Replacing the long-range repulsion in a C₁₀H₁₀ non-Kekulé diradical with one hexagon by a short-range lower bound

The molecule is C₁₀H₁₀, with the SMILES [CH2]C(=C)c1ccccc1[CH2]. Its 10 carbons, numbered in that order, have one π orbital each, and the 10 bonds are 1–2–3, 4–5–…–10, 2–4 and 4–9. The Hamiltonian is H = −t Σ hᵢⱼ + U Σ nᵢ↑nᵢ↓ + Σ Vᵢⱼ(nᵢ − 1)(nⱼ − 1), where hᵢⱼ = Σσ (c†ᵢσ cⱼσ + h.c.) hops along a bond. Here t = 2.4 eV and U = 11.26 eV. The geometry is idealized as flat, with bonds of 1.4 Å, regular rings, radial bonds from the rings and 120° angles in the chains; 1–2–4–5 is trans. The last sum has each pair of atoms once. At r Å apart, Vᵢⱼ is Ohno's form U/√(1 + (Ur/14.4)²) rounded to 0.01 eV, which at the shortest distances gives 7.59 eV at 1.40 Å, 5.25 eV at 2.425 Å and 4.68 eV at 2.80 Å.

E₀ is the lowest energy of this finite Pariser–Parr–Pople model with 10 π electrons. How much of the repulsion can a short-range model keep, while staying below it as an operator?

Bounds are rounded outwards (lower ones down, upper ones up), and the uniform repulsion W is rounded down. Errors come from the printed numbers.

Up to one-body terms the repulsion is ½Σᵢⱼ Vᵢⱼnᵢnⱼ, with Vᵢᵢ = U. Some of its rows are:
atom 1: 11.26, 7.59, 5.25, 5.25, 3.67, 2.87, 2.77, 3.28, 4.68, 5.25
atom 2: 7.59, 11.26, 7.59, 7.59, 5.25, 3.67, 3.28, 3.67, 5.25, 4.68
atom 3: 5.25, 7.59, 11.26, 5.25, 4.68, 3.28, 2.77, 2.87, 3.67, 3.28
atom 4: 5.25, 7.59, 5.25, 11.26, 7.59, 5.25, 4.68, 5.25, 7.59, 5.25
atom 5: 3.67, 5.25, 4.68, 7.59, 11.26, 7.59, 5.25, 4.68, 5.25, 3.67
atom 6: 2.87, 3.67, 3.28, 5.25, 7.59, 11.26, 7.59, 5.25, 4.68, 3.28
atom 7: 2.77, 3.28, 2.77, 4.68, 5.25, 7.59, 11.26, 7.59, 5.25, 3.67
atom 8: 3.28, 3.67, 2.87, 5.25, 4.68, 5.25, 7.59, 11.26, 7.59, 5.25

Put xᵢ = nᵢ − 1, so that Σxᵢ = 0; all eigenvalues below are on such neutral vectors. If V − W is positive semidefinite on them, dropping ½x·(V − W)x can only lower the energy. This is Onsager's argument, and it leaves the repulsion W and a one-body potential. The simpler model's ground state, tried in the full H, also gives an upper bound. A uniform on-site W can be as large as V's least eigenvalue, 1.673 eV, whose charge pattern is (0.09, −0.35, 0.12, 0.56, −0.34, 0.25, −0.25, 0.28, −0.46, 0.12). With W = 1.67 eV, the dropped term's mean in H's numerical ground state is spread over V's eigenvectors as follows.

eigenvalue v | ⟨x²⟩ along it | ½(v − 1.67)⟨x²⟩
1.673 | 0.7722 | 0.001
2.292 | 0.6168 | 0.192
2.683 | 0.5498 | 0.278
3.283 | 0.5053 | 0.408
5.071 | 0.2809 | 0.478
5.960 | 0.2757 | 0.591
7.469 | 0.2019 | 0.585
11.497 | 0.1471 | 0.723
15.976 | 0.0662 | 0.474

A small semidefinite program then chooses, for each of three ranges, a W that is positive semidefinite on neutral vectors and makes that mean nearly least, and V − W ⪰ 0 is checked exactly after rounding. The table has each entry where some W isn't 0.

atom or pair | V | W on-site | W up to one bond | W up to two bonds
1 | 11.26 | 4.57 | 3.13 | 5.85
2 | 11.26 | 0.57 | 4.84 | 5.93
3 | 11.26 | 5.62 | 6.50 | 6.67
4 | 11.26 | 1.92 | 3.78 | 5.39
5 | 11.26 | 0.92 | 3.47 | 4.94
6 | 11.26 | 3.04 | 5.62 | 7.14
7 | 11.26 | 0.73 | 4.83 | 7.36
8 | 11.26 | 3.26 | 3.41 | 6.87
9 | 11.26 | 0.60 | 3.89 | 4.87
10 | 11.26 | 4.17 | 5.69 | 5.09
1–2 | 7.59 | 0 | 1.18 | 2.49
2–3 | 7.59 | 0 | 2.37 | 2.96
2–4 | 7.59 | 0 | 1.32 | 2.55
4–5 | 7.59 | 0 | 0.62 | 1.80
4–9 | 7.59 | 0 | 1.19 | 1.81
5–6 | 7.59 | 0 | 1.52 | 2.51
6–7 | 7.59 | 0 | 1.96 | 3.77
7–8 | 7.59 | 0 | 1.17 | 3.53
8–9 | 7.59 | 0 | 0.87 | 2.32
9–10 | 7.59 | 0 | 1.64 | 1.88
1–3 | 5.25 | 0 | 0 | 1.22
1–4 | 5.25 | 0 | 0 | 0.73
2–5 | 5.25 | 0 | 0 | 0.54
2–9 | 5.25 | 0 | 0 | 0.49
3–4 | 5.25 | 0 | 0 | 0.76
4–6 | 5.25 | 0 | 0 | 0.37
4–8 | 5.25 | 0 | 0 | 0.31
4–10 | 5.25 | 0 | 0 | 0.39
5–7 | 5.25 | 0 | 0 | 0.64
5–9 | 5.25 | 0 | 0 | 0.07
6–8 | 5.25 | 0 | 0 | 1.23
7–9 | 5.25 | 0 | 0 | 0.41
8–10 | 5.25 | 0 | 0 | 1.04

Each interacting model's energy is certified by Barta's inequality in Lieb's cone of spin-reflection-positive states, in about 0.1 s. The best determinant found, with Sᶻ = 1, gives −19.636 eV, which is 1.053 eV above the last row's upper bound. Errors are measured from that bound, as shares of this correlation energy.

W | largest eigenvalue of V − W | dropped term's mean in H's state | Σ⟨nᵢ↑nᵢ↓⟩ in the simpler model | E₀ ≥ | E₀ ≤ | lower bound's error
none (Hartree) | 15.98 | 6.582 | degenerate | −28.670 | – | 758%
uniform on-site | 14.31 | 3.730 | 2.03 | −25.075 | −19.853 | 417%
on-site | 13.49 | 2.901 | 1.91 | −24.038 | −20.119 | 318%
up to one bond | 9.18 | 1.295 | 1.81 | −22.106 | −20.543 | 135%
up to two bonds | 4.75 | 0.542 | 1.76 | −21.268 | −20.646 | 55%
all of V | 0.00 | 0.000 | 1.71 | −20.690 | −20.689 | –

Cutting V off in the fluctuations x, while keeping the one-body potential, isn't safe. Taking U alone or U and the bonds' Vᵢⱼ as W leaves least eigenvalues of −9.59 and −11.18 eV in V − W, and gives energies of about −11.891 and −25.312 eV, the first of which is above E₀.